Order of two Bloch levels at H in a body-centred cubic lattice with space group I4₁32

A particle in the infinite continuum has H = −∇² + V, with

V = −3 C₁
C₁ = sin 3x cos y − cos 3x sin z + cyclic

Lengths are in units of a/2π and energies of (2πħ/a)²/2m, for a cube of side a. Reciprocal vectors G = (h, j, l) have integer entries with h + j + l even, and |G|² = h² + j² + l².

At Bloch vector k = (1, 0, 0), sector A is odd under (x, y, z) → (−y + π/2, x + 3π/2, z + π/2) and (−y + π/2, −x + π/2, −z + π/2). Sector B is even under (−z + π/2, y + 3π/2, x + π/2) and (−x, −y + π, z). Bound their lowest levels, E_A and E_B, and Δ = E_B − E_A. “+ cyclic” adds the two images, under x → y → z → x, of all the terms before it in its sum.

Bounds are rounded outwards (lower ones down, upper ones up), and each term in a sum's upper bound is rounded up. Percentages, and bounds on Δ for this V, come from the printed numbers.

Term by term V ≥ −(3×6) = −18, and subdividing the cell proves V ≥ v = −9.01.

Sector A has symmetrized waves of kinetic energy 1, 3, 5, …, of which ten are needed.

function | kinetic energy t | mean square
f₁ = sin x − cos y | 1 | 1
f₂ = cos 2x cos y + sin x cos 2y | 5 | 1/2
f₃ = sin 2x sin z − sin 2y cos z | 5 | 1/2
f₄ = sin 3x + cos 3y | 9 | 1
f₅ = cos 3x cos y sin z + sin x sin 3y cos z | 11 | 1/4
f₆ = cos x cos y sin 3z + sin x sin y cos 3z | 11 | 1/4
f₇ = sin 3x cos 2y − cos 2x cos 3y | 13 | 1/2
f₈ = sin 2x sin 3z + sin 2y cos 3z | 13 | 1/2
f₉ = cos 4x cos y − sin x cos 4y | 17 | 1/2
f₁₀ = sin 4x sin z + sin 4y cos z | 17 | 1/2

C₁f₁ = (1/2) f₂ + (1/2) f₃ − (1/2) f₄ + f₅ − f₆ − (1/2) f₇ + (1/2) f₈ − (1/2) f₉ − (1/2) f₁₀
Vf₁ = −1.5 f₂ − 1.5 f₃ + 1.5 f₄ − 3 f₅ + 3 f₆ + 1.5 f₇ − 1.5 f₈ + 1.5 f₉ + 1.5 f₁₀

So f₁ has energy θ = 1, and squared couplings (after normalization) w₂ = 1.5²/2 = 1.125, w₃ = 1.5²/2 = 1.125, w₄ = 1.5² = 2.25, w₅ = 3²/4 = 2.25, w₆ = 3²/4 = 2.25, w₇ = 1.5²/2 = 1.125, w₈ = 1.5²/2 = 1.125, w₉ = 1.5²/2 = 1.125 and w₁₀ = 1.5²/2 = 1.125. W = V − v is nonnegative with mean 9.01 in f₁, so Cauchy–Schwarz gives W ≥ |Wf₁⟩⟨Wf₁|/⟨f₁, Wf₁⟩ (Aronszajn). This rank-one term lifts the lowest level of −∇² + v from −8.01 to at least E, for any E between that and the next level, −6.01, at which Σ w/(t + v − E) ≤ 9.01²/(E + 8.01) − 9.01. At E = −6.02 the left side is 2.25/2.01 + 2.25/6.01 + 4.5/8.01 + 2.25/10.01 + 2.25/14.01 ≤ 1.120 + 0.375 + 0.562 + 0.225 + 0.161 = 2.443 and the right is at least 31.784, so E_A ≥ −6.02. V averages −1.5 in f₂, so f₁ + u f₂ has energy (1 − 1.5 u + 1.75 u²)/(1 + 0.5 u²), and u = 0.52 gives E_A ≤ 0.62.

Sector B starts at t = 1, 3, 5, …, of which ten are needed.

function | t | mean square
g₁ = cos x + sin z | 1 | 1
g₂ = sin 2x cos y + sin y sin 2z | 5 | 1/2
g₃ = cos 2x sin z − cos x cos 2z | 5 | 1/2
g₄ = cos 3x − sin 3z | 9 | 1
g₅ = sin 3x cos y sin z − cos x sin y cos 3z | 11 | 1/4
g₆ = cos x sin 3y cos z − sin x cos 3y sin z | 11 | 1/4
g₇ = cos 3x cos 2z + cos 2x sin 3z | 13 | 1/2
g₈ = sin 2x cos 3y − sin 3y sin 2z | 13 | 1/2
g₉ = sin 4x cos y − sin y sin 4z | 17 | 1/2
g₁₀ = cos 4x sin z + cos x cos 4z | 17 | 1/2

C₁g₁ = (1/2) g₂ − (1/2) g₃ − (1/2) g₄ + g₅ + g₆ + (1/2) g₇ − (1/2) g₈ + (1/2) g₉ − (1/2) g₁₀
Vg₁ = −1.5 g₂ + 1.5 g₃ + 1.5 g₄ − 3 g₅ − 3 g₆ − 1.5 g₇ + 1.5 g₈ − 1.5 g₉ + 1.5 g₁₀

Here θ = 1, and w₂ = 1.5²/2 = 1.125, w₃ = 1.5²/2 = 1.125, w₄ = 1.5² = 2.25, w₅ = 3²/4 = 2.25, w₆ = 3²/4 = 2.25, w₇ = 1.5²/2 = 1.125, w₈ = 1.5²/2 = 1.125, w₉ = 1.5²/2 = 1.125 and w₁₀ = 1.5²/2 = 1.125. Now W has mean 9.01, and E = −6.02 lies between −8.01 and −6.01. The sum is 2.25/2.01 + 2.25/6.01 + 4.5/8.01 + 2.25/10.01 + 2.25/14.01 ≤ 1.120 + 0.375 + 0.562 + 0.225 + 0.161 = 2.443, against 9.01²/1.99 − 9.01 ≥ 31.784, so E_B ≥ −6.02. V averages 0 in g₂, so g₁ + u g₂ has energy (1 − 1.5 u + 2.5 u²)/(1 + 0.5 u²), and u = 0.35 gives E_B ≤ 0.74.

So far −6.64 ≤ Δ ≤ 6.76, which leaves the order open. Now let P project on a sector's n functions of least kinetic energy, listed above or not. Ritz's upper bound ignores the rest. Schur's lower bound keeps the couplings to them, but lowers V to −9.01 among them. Aronszajn's lowers W = V + 9.01 ≥ 0 to WP(PWP)⁻¹PW, and also bounds the second level, which Temple's inequality needs.

sector | n | Ritz (upper) | Schur | Aronszajn | Temple | (upper − best lower)/splitting | time
A | 1 | 1.00 | −6.02 | −6.02 | no bound | 1.2×10⁴% | 2 ms
A | 5 | 0.39 | −2.15 | −1.73 | no bound | 3524% | 2 ms
A | 12 | −0.14 | −1.02 | −0.90 | −9.72 | 1263% | 3 ms
A | 30 | −0.508 | −0.565 | −0.562 | −1.393 | 90% | 5 ms
A | 74 | −0.5464 | −0.5480 | −0.5480 | −0.5942 | 2.7% | 13 ms
A | 165 | −0.547692 | −0.547708 | −0.547708 | −0.548520 | 0.027% | 43 ms
A | 326 | −0.54770634 | −0.54770640 | −0.54770640 | −0.54771038 | 0.00010% | 0.2 s
B | 1 | 1.00 | −6.02 | −6.02 | no bound | 1.2×10⁴% | 3 ms
B | 5 | 0.56 | −2.17 | −1.72 | no bound | 3790% | 2 ms
B | 12 | −0.13 | −0.92 | −0.82 | −7.98 | 1147% | 4 ms
B | 30 | −0.451 | −0.502 | −0.499 | −1.255 | 80% | 7 ms
B | 74 | −0.4864 | −0.4878 | −0.4878 | −0.5268 | 2.3% | 15 ms
B | 165 | −0.487538 | −0.487557 | −0.487556 | −0.488506 | 0.030% | 47 ms
B | 326 | −0.48755437 | −0.48755442 | −0.48755443 | −0.48755772 | 8.3×10⁻⁵% | 0.2 s

Hence 0.06015192 ≤ Δ ≤ 0.06015203, and A is lower. Among all the levels at this k (uncertified), E_A is shared by bands 1 to 3 and E_B is shared by bands 4 to 6.

First-order perturbation theory gives Δ = 0, missing the splitting. Second order gives 1 − 2.25/4 − 2.25/8 − 4.5/10 − 2.25/12 − 2.25/16 ≈ −0.6219 for A, which is provably too low, by about 123% of |Δ|. For B it gives 1 − 2.25/4 − 2.25/8 − 4.5/10 − 2.25/12 − 2.25/16 ≈ −0.6219, which is provably too low, by about 223% of |Δ|.

With λV in place of V, second order predicts Δ ≈ 0 at every λ.

λ | certified Δ
−1 | [−0.0602, −0.0601]
0.25 | [0.00188, 0.00189]
0.5 | [0.0130, 0.0131]
1 | [0.0601, 0.0602]
2 | [−0.0193, −0.0192]
4 | [−1.19, −1.18]

By continuity the two levels cross between λ = 1 and 2.